Temple's inequality for the spin-3/2 XXZ model on a tetrahedron

The bonds ⟨ij⟩ are 1–2, 1–3, 1–4, 2–3, 2–4, 3–4. H = Σ J [Δ SᵢᶻSⱼᶻ − SᵢˣSⱼˣ − SᵢʸSⱼʸ], in the sector whose total Sᶻ is N below its maximum. Enclose the lowest eigenvalue E₀ for
  (a) N = 5; J = 4; Δ = 1/2
  (b) N = 5; J = 4; Δ = 3
  (c) N = 5; J = 4; Δ = 0

Bounds on energies and overlaps are rounded outwards (lower ones down, upper ones up). Percentages come from the rounded numbers as printed.

(a) Label each site by its number m of steps down from Sᶻ = 3/2, and write each coefficient as ψ times the root of the product of the binomial coefficients C(3, m). No off-diagonal element is positive, so by Perron–Frobenius some ground state is nonnegative and has every symmetry. Up to the site permutations (1 2 3 4) and (1 2), the amplitudes (with their weights) are ψ₁ on 3200 (36), ψ₂ on 3110 (108), ψ₃ on 2210 (324), ψ₄ on 2111 (324). The weight w counts the configurations that share an amplitude, times that product. H is symmetric for the squared norm Σ wψ², and ⟨H⟩ = Σ wψ(Hψ)/Σ wψ². On the amplitudes, H acts as
  (Hψ)₁ = −12ψ₁ − 24ψ₂ − 36ψ₃
  (Hψ)₂ = −8ψ₁ − 16ψ₂ − 24ψ₃ − 18ψ₄
  (Hψ)₃ = −4ψ₁ − 8ψ₂ − 24ψ₃ − 24ψ₄
  (Hψ)₄ = −6ψ₂ − 24ψ₃ − 24ψ₄

Delete row and column 3. What is left maps (2, 2, 1) to (−72, −66, −36), so none of its levels is below the smallest entry-by-entry ratio of the second vector to the first (Barta). By interlacing, the second level of these equations is at least β = −36. Then ⟨(H − E₀)(H − β)⟩ ≥ 0 gives E₀ ≥ ⟨H⟩ − σ²/(β − ⟨H⟩), for a state of variance σ² with ⟨H⟩ < β (Temple), while E₀ ≤ ⟨H⟩.

ψ = (4, 3, 3, 3) has Hψ = (−228, −206, −184, −162), and
  ⟨ψ|ψ⟩ = 576 + 972 + 2916 + 2916 = 7380
  ⟨ψ|Hψ⟩ = −32832 − 66744 − 178848 − 157464 = −435888
  ⟨Hψ|Hψ⟩ = 1871424 + 4583088 + 10969344 + 8503056 = 25926912
So ⟨H⟩ = −435888/7380 ≤ −59.0634 and σ² = 25926912/7380 − (435888/7380)² ≈ 24.6448. In terms of the three sums, Temple's bound is (β⟨ψ|Hψ⟩ − ⟨Hψ|Hψ⟩)/(β⟨ψ|ψ⟩ − ⟨ψ|Hψ⟩), so E₀ ≥ [−36·(−435888) − 25926912]/[−36·7380 + 435888] ≥ −60.1320.

ψ = (9, 8, 7, 6) has Hψ = (−552, −476, −412, −360), and
  ⟨ψ|ψ⟩ = 2916 + 6912 + 15876 + 11664 = 37368
  ⟨ψ|Hψ⟩ = −178848 − 411264 − 934416 − 699840 = −2224368
  ⟨Hψ|Hψ⟩ = 10969344 + 24470208 + 54997056 + 41990400 = 132427008
So ⟨H⟩ = −2224368/37368 ≤ −59.5260 and σ² = 132427008/37368 − (2224368/37368)² ≈ 0.5152. Then E₀ ≥ [−36·(−2224368) − 132427008]/[−36·37368 + 2224368] ≥ −59.5480. This state's squared overlap with the ground state is at least (β − ⟨H⟩)/(β − E₀) (Eckart), and so by the lower bound at least 0.999.

Hence −59.5480 ≤ E₀ ≤ −59.5260, a gap of 0.041% of the trial energy's depth below the best unsymmetrized configuration (at −6). Numerically (uncertified) E₀ ≈ −59.5344, so the lower bound has 62% of the slack.

(b) Now
  (Hψ)₁ = −42ψ₁ − 24ψ₂ − 36ψ₃
  (Hψ)₂ = −8ψ₁ − 36ψ₂ − 24ψ₃ − 18ψ₄
  (Hψ)₃ = −4ψ₁ − 8ψ₂ − 34ψ₃ − 24ψ₄
  (Hψ)₄ = −6ψ₂ − 24ψ₃ − 24ψ₄

Delete row and column 3. What is left maps (5, 3, 1) to (−282, −166, −42), so β = −282/5.

ψ = (4, 3, 2, 1) has Hψ = (−312, −206, −132, −90), and
  ⟨ψ|ψ⟩ = 576 + 972 + 1296 + 324 = 3168
  ⟨ψ|Hψ⟩ = −44928 − 66744 − 85536 − 29160 = −226368
  ⟨Hψ|Hψ⟩ = 3504384 + 4583088 + 5645376 + 2624400 = 16357248
So ⟨H⟩ = −226368/3168 = −786/11 ≤ −71.4545 and σ² = 16357248/3168 − (226368/3168)² ≈ 57.5207. Then E₀ ≥ [−(282/5)·(−226368) − 16357248]/[−(282/5)·3168 + 226368] = −5194/69 ≥ −75.2754.

ψ = (14, 9, 6, 4) has Hψ = (−1020, −652, −428, −294), and
  ⟨ψ|ψ⟩ = 7056 + 8748 + 11664 + 5184 = 32652
  ⟨ψ|Hψ⟩ = −514080 − 633744 − 832032 − 381024 = −2360880
  ⟨Hψ|Hψ⟩ = 37454400 + 45911232 + 59351616 + 28005264 = 170722512
So ⟨H⟩ = −2360880/32652 ≤ −72.3042 and σ² = 170722512/32652 − (2360880/32652)² ≈ 0.6351. Then E₀ ≥ [−(282/5)·(−2360880) − 170722512]/[−(282/5)·32652 + 2360880] ≥ −72.3443. This state's squared overlap with the ground state is at least 0.997.

Hence −72.3443 ≤ E₀ ≤ −72.3042, a gap of 0.11% of the trial energy's depth below the best unsymmetrized configuration (at −36). Numerically E₀ ≈ −72.3139, so the lower bound has 76% of the slack.

(c) Now
  (Hψ)₁ = −6ψ₁ − 24ψ₂ − 36ψ₃
  (Hψ)₂ = −8ψ₁ − 12ψ₂ − 24ψ₃ − 18ψ₄
  (Hψ)₃ = −4ψ₁ − 8ψ₂ − 22ψ₃ − 24ψ₄
  (Hψ)₄ = −6ψ₂ − 24ψ₃ − 24ψ₄

Delete row and column 3. What is left maps (3, 3, 2) to (−90, −96, −66), so β = −33.

ψ = (4, 3, 3, 3) has Hψ = (−204, −194, −178, −162), and
  ⟨ψ|ψ⟩ = 576 + 972 + 2916 + 2916 = 7380
  ⟨ψ|Hψ⟩ = −29376 − 62856 − 173016 − 157464 = −422712
  ⟨Hψ|Hψ⟩ = 1498176 + 4064688 + 10265616 + 8503056 = 24331536
So ⟨H⟩ = −422712/7380 ≤ −57.2780 and σ² = 24331536/7380 − (422712/7380)² ≈ 16.1812. Then E₀ ≥ [−33·(−422712) − 24331536]/[−33·7380 + 422712] ≥ −57.9446.

ψ = (13, 12, 11, 10) has Hψ = (−762, −692, −630, −576), and
  ⟨ψ|ψ⟩ = 6084 + 15552 + 39204 + 32400 = 93240
  ⟨ψ|Hψ⟩ = −356616 − 896832 − 2245320 − 1866240 = −5365008
  ⟨Hψ|Hψ⟩ = 20903184 + 51717312 + 128595600 + 107495424 = 308711520
So ⟨H⟩ = −5365008/93240 ≤ −57.5397 and σ² = 308711520/93240 − (5365008/93240)² ≈ 0.1094. Then E₀ ≥ [−33·(−5365008) − 308711520]/[−33·93240 + 5365008] ≥ −57.5443. This state's squared overlap with the ground state is at least 0.999.

Hence −57.5443 ≤ E₀ ≤ −57.5397, a gap of 0.0080% of the trial energy's depth below the best unsymmetrized configuration (at 0). Numerically E₀ ≈ −57.54174, so the lower bound has 56% of the slack.